Bounds on the lowest ²Σ⁺ and ⁴Σ⁺ levels of BHeH⁵⁺ (line, R = 1 bohr)

Three electrons move in the continuum around fixed nuclei: B, H and He lie on a line in that order, with spacing R, where R = 1. In atomic units Ĥ = h₁ + h₂ + h₃ + 1/r₁₂ + 1/r₁₃ + 1/r₂₃, with h = −∇²/2 − 5/r_B − 1/r_H − 2/r_He. Energies omit the nuclear repulsion, 2/1 + 5/1 + 10/2 = 12. The point group is C∞v, of whose rotations about the z axis only multiples of 45° are used to sort the states. In each of the sectors ²Σ⁺ (totally symmetric) and ⁴Σ⁺, the levels are E₀ ≤ E₁ ≤ …, with each multiplet counted once. Enclose E₀.

Bounds are rounded outwards (lower ones and ρ down, upper ones up). Percentage gaps come from the printed numbers.

The simplest bound unites the centres. With the hydrogen-like g_A = −∇²/2 − 8/r_A, h = (5/8)g_B + (1/8)g_H + (1/4)g_He, so dropping the repulsion and filling each g's shells gives at least −72 for doublets (1s² 2s) and −48 for quartets (1s 2s 2p). The states of h below −1.5 are counted by the eigenvalues above 1 of its Birman–Schwinger kernel. Expanding that in 1950 Sturmians, with a bound on the rest, shows that eigenvalue number 31 is at most 0.98, so there are only 30: 10×σ + 6×π + 3×δ + φ. Gaussian orbitals |i⟩ approximate those, and 4×σ + 2×π more allow for correlation. Bounds on their residuals prove h ≥ Σ eᵢ|i⟩⟨i| − 1.5(1 − P), where P projects on all 38. These are the main ones used below, with their radius about the centre of charge, their mean inverse distance from each kind of centre (which shows where they sit) and their e:

orbital | √⟨r²⟩ | ⟨1/r_B⟩ | ⟨1/r_H⟩ | ⟨1/r_He⟩ | e
1σ | 0.705 | 4.99 | 1.01 | 0.50 | −14.513
2σ | 0.954 | 1.04 | 1.78 | 1.18 | −6.401
1π | 1.12 | 1.29 | 0.90 | 0.52 | −4.959
3σ | 1.36 | 0.89 | 1.09 | 1.77 | −4.904
4σ | 1.5 | 1.32 | 0.64 | 0.42 | −4.515
5σ | 1.9 | 0.66 | 0.89 | 0.59 | −3.062
1δ | 1.8 | 0.66 | 0.62 | 0.47 | −2.786
1φ | 2.7 | 0.42 | 0.42 | 0.36 | −1.774

Without repulsion a configuration has its bare energy, the sum of its e. Bazley's projection restores part of the repulsion: by Cauchy–Schwarz, 1/r₁₂ is at least the operator that is (Q r₁₂ Q)⁻¹ on a set Q of orbital pairs and 0 elsewhere. One use of it is to split Ĥ into pairs, as half the sum of hᵢ + hⱼ + 2/rᵢⱼ. Each term is then above −19.343 (³Σ⁺) as a triplet and −23.839 (¹Σ⁺) as a singlet. That gives (3/4)(−19.343 − 23.839) ≥ −32.387 for doublets, which have on average 3/2 pairs of each kind, and (3/2)(−19.343) ≥ −29.015 for quartets, whose three pairs are all triplets. With the three projected repulsions kept together, a state with an electron outside P is only known to lie above the other two electrons' bound plus that electron's −1.5. That is a ceiling on the bounds, at −26.347 − 1.5 = −27.847 for doublets and −20.073 − 1.5 = −21.573 for quartets. With all pairs in Q, the sectors with the lowest bounds are:

sector | lowest configuration | bare | configurations | E₀ ≥
²Σ⁺ | (1σ)² 2σ | −14.513 − 14.513 − 6.401 = −35.427 | 2189 | −31.158
²Π | (1σ)² 1π | −14.513 − 14.513 − 4.959 = −33.985 | 3086 | −29.283
²Δ | (1σ)² 1δ | −14.513 − 14.513 − 2.786 = −31.812 | 2243 | −28.009
²Φ | (1σ)² 1φ | −14.513 − 14.513 − 1.774 = −30.800 | 1483 | ceiling
⁴Σ⁺ | 1σ 2σ 3σ | −14.513 − 6.401 − 4.904 = −25.818 | 906 | −23.506
⁴Π | 1σ 2σ 1π | −14.513 − 6.401 − 4.959 = −25.873 | 1444 | −23.320
⁴Δ | 1σ 2σ 1δ | −14.513 − 6.401 − 2.786 = −23.700 | 1030 | −21.782
⁴Σ⁻ | 1σ (1π)² | −14.513 − 4.959 − 4.959 = −24.431 | 710 | −21.593
⁴Φ | 1σ 2σ 1φ | −14.513 − 6.401 − 1.774 = −22.688 | 674 | ceiling

The next bare energies in ²Σ⁺ are (1σ)² 3σ at −33.930, (1σ)² 4σ at −33.541 and (1σ)² 5σ at −32.088. The next bare energies in ⁴Σ⁺ are 1σ 2σ 4σ at −25.429, 1σ 2σ 5σ at −23.976 and 1σ 3σ 4σ at −23.932. With Q limited to pairs of the lowest orbitals (43 s in all), the ceiling and the first two levels' bounds are:

orbitals | ²Σ⁺ ceiling | E₀ ≥ | E₁ ≥ | ⁴Σ⁺ ceiling | E₀ ≥ | E₁ ≥
2 | −28.226 | −31.631 | −31.582 | −21.650 | −25.055 | −24.666
4 | −28.220 | −31.625 | −31.576 | −21.650 | −25.055 | −24.666
5 | −28.205 | −31.559 | −31.221 | −21.611 | −24.627 | −23.686
8 | −28.157 | −31.509 | −30.102 | −21.607 | −23.677 | −23.230
12 | −28.146 | −31.487 | −30.047 | −21.599 | −23.611 | −23.214
18 | −28.132 | −31.471 | −30.019 | −21.597 | −23.596 | −23.185
30 | −28.125 | −31.461 | −30.001 | −21.594 | −23.580 | −23.179
34 | −28.049 | −31.380 | −29.912 | −21.587 | −23.561 | −23.143
38 | −27.847 | −31.158 | −29.652 | −21.573 | −23.506 | −23.105

For a normalized ψ of K symmetrized correlated Gaussians, λ = ⟨Ĥ⟩ is an upper bound and r = (Ĥ − λ)ψ is the residual. If λ < ρ ≤ E₁, then (Ĥ − E₀)(Ĥ − ρ) ≥ 0, which gives Temple's E₀ ≥ λ − ‖r‖²/(ρ − λ). Even with half its kinetic energy, h is certified to stay above −30. So with T the electrons' kinetic energy and any s > 0, Ĥ + c ≥ (T + s)/2 for c = 90 + s/2. Dividing the product by Ĥ + c discounts the residual's short wavelengths, and gives the weighted bound E₀ ≥ λ − μ(ρ + c)/(ρ − λ) for a certified μ ≥ 2⟨r|(T + s)⁻¹|r⟩. Both norms are rounded up far enough to cover the rounding of λ.

²Σ⁺ has ρ = −29.652, s = 20 and c = 100:

K | λ | ‖r‖² | μ | Temple's bound | weighted bound | seconds
4 | −30.478 | 211 | 0.507 | −286.0 | −73.658 | 0.2
8 | −30.693 | 110 | 0.207 | −136.4 | −44.682 | 0.4
16 | −30.802 | 101 | 0.0905 | −118.7 | −36.339 | 0.8
32 | −30.841 | 58.8 | 0.0255 | −80.3 | −32.350 | 2.2
64 | −30.851 | 32.3 | 0.00638 | −57.8 | −31.226 | 8.9
128 | −30.8536 | 16.8 | 0.00123 | −44.9 | −30.9257 | 34
256 | −30.8541 | 7.73 | 0.000199 | −37.29 | −30.8658 | 140

In the last row ρ − λ = 1.2021, so the weighted bound subtracts 0.000199·70.348/1.2021 ≤ 0.0117.

⁴Σ⁺ has ρ = −23.105, s = 20 and c = 100:

K | λ | ‖r‖² | μ | Temple's bound | weighted bound | seconds
4 | −23.015 | 142 | 0.389 | no bound | no bound | 0.2
8 | −23.230 | 111 | 0.257 | −911.3 | −181.327 | 0.4
16 | −23.365 | 68.4 | 0.105 | −286.5 | −54.419 | 0.9
32 | −23.425 | 53.7 | 0.0438 | −191.3 | −33.951 | 3.1
64 | −23.447 | 30.3 | 0.0146 | −112.1 | −26.730 | 12
128 | −23.453 | 15.6 | 0.00366 | −68.3 | −24.262 | 37
256 | −23.455 | 7.92 | 0.000799 | −46.1 | −23.631 | 130

In the last row ρ − λ = 0.350, so the weighted bound subtracts 0.000799·76.895/0.350 ≤ 0.176.

Here are the lower bounds together. In brackets is each one's gap to the best upper bound, relative to the ionization energy (the ion's ground energy, from a separate trial function, less this level's upper bound: −26.056 + 30.854 = 4.798 for ²Σ⁺) and the mean electron repulsion (2.271 for ⁴Σ⁺).

method | ²Σ⁺ | ⁴Σ⁺
united centres | −72 (858%) | −48 (1081%)
bare | −35.427 (95%) | −25.818 (104%)
pairs | −32.387 (32%) | −29.015 (245%)
Bazley, 38 orbitals | −31.158 (6.3%) | −23.506 (2.2%)
Temple | −37.29 (134%) | −46.1 (997%)
weighted | −30.8658 (0.24%) | −23.631 (7.7%)
E₀ ∈ | [−30.8658, −30.8541] | [−23.506, −23.455]

⁴Σ⁺ − ²Σ⁺ is in [7.3481, 7.4108], and the first row whose bound on ⁴Σ⁺ proves that order is "bare". Adding 12 for the centres puts ²Σ⁺ above −18.866, at least 5.106 above separated ground-state B³⁺ + He⁺ + H⁺ (at most −(5 − 5/16)² − 2 ≤ −23.972, by a screened 1s² trial function). Adding 12 for the centres puts ⁴Σ⁺ above −11.506, at least 3.494 above separated ground-state B⁴⁺ + He⁺ + H (−25/2 − 2 − 1/2 = −15). The lowest doublet is ²Σ⁺, as the same methods give ²Π ≥ −29.283, ²Δ ≥ −28.009 and at least −27.847 in every other sector. The lowest quartet is ⁴Σ⁺, as the same methods give ⁴Π ≥ −23.320, ⁴Δ ≥ −21.782, ⁴Σ⁻ ≥ −21.593 and at least −21.573 in every other sector. The last trial functions have these means, which are not bounds (Σ runs over the electrons or their pairs, and equivalent centres are averaged):

state | kinetic energy | r₁₂ | Σ1/rᵢⱼ | Σ1/r_B | Σ1/r_H | Σ1/r_He
²Σ⁺ | 24.250 | 1.29 | 4.177 | 10.075 | 3.478 | 2.715
⁴Σ⁺ | 18.706 | 1.61 | 2.271 | 6.755 | 3.722 | 3.469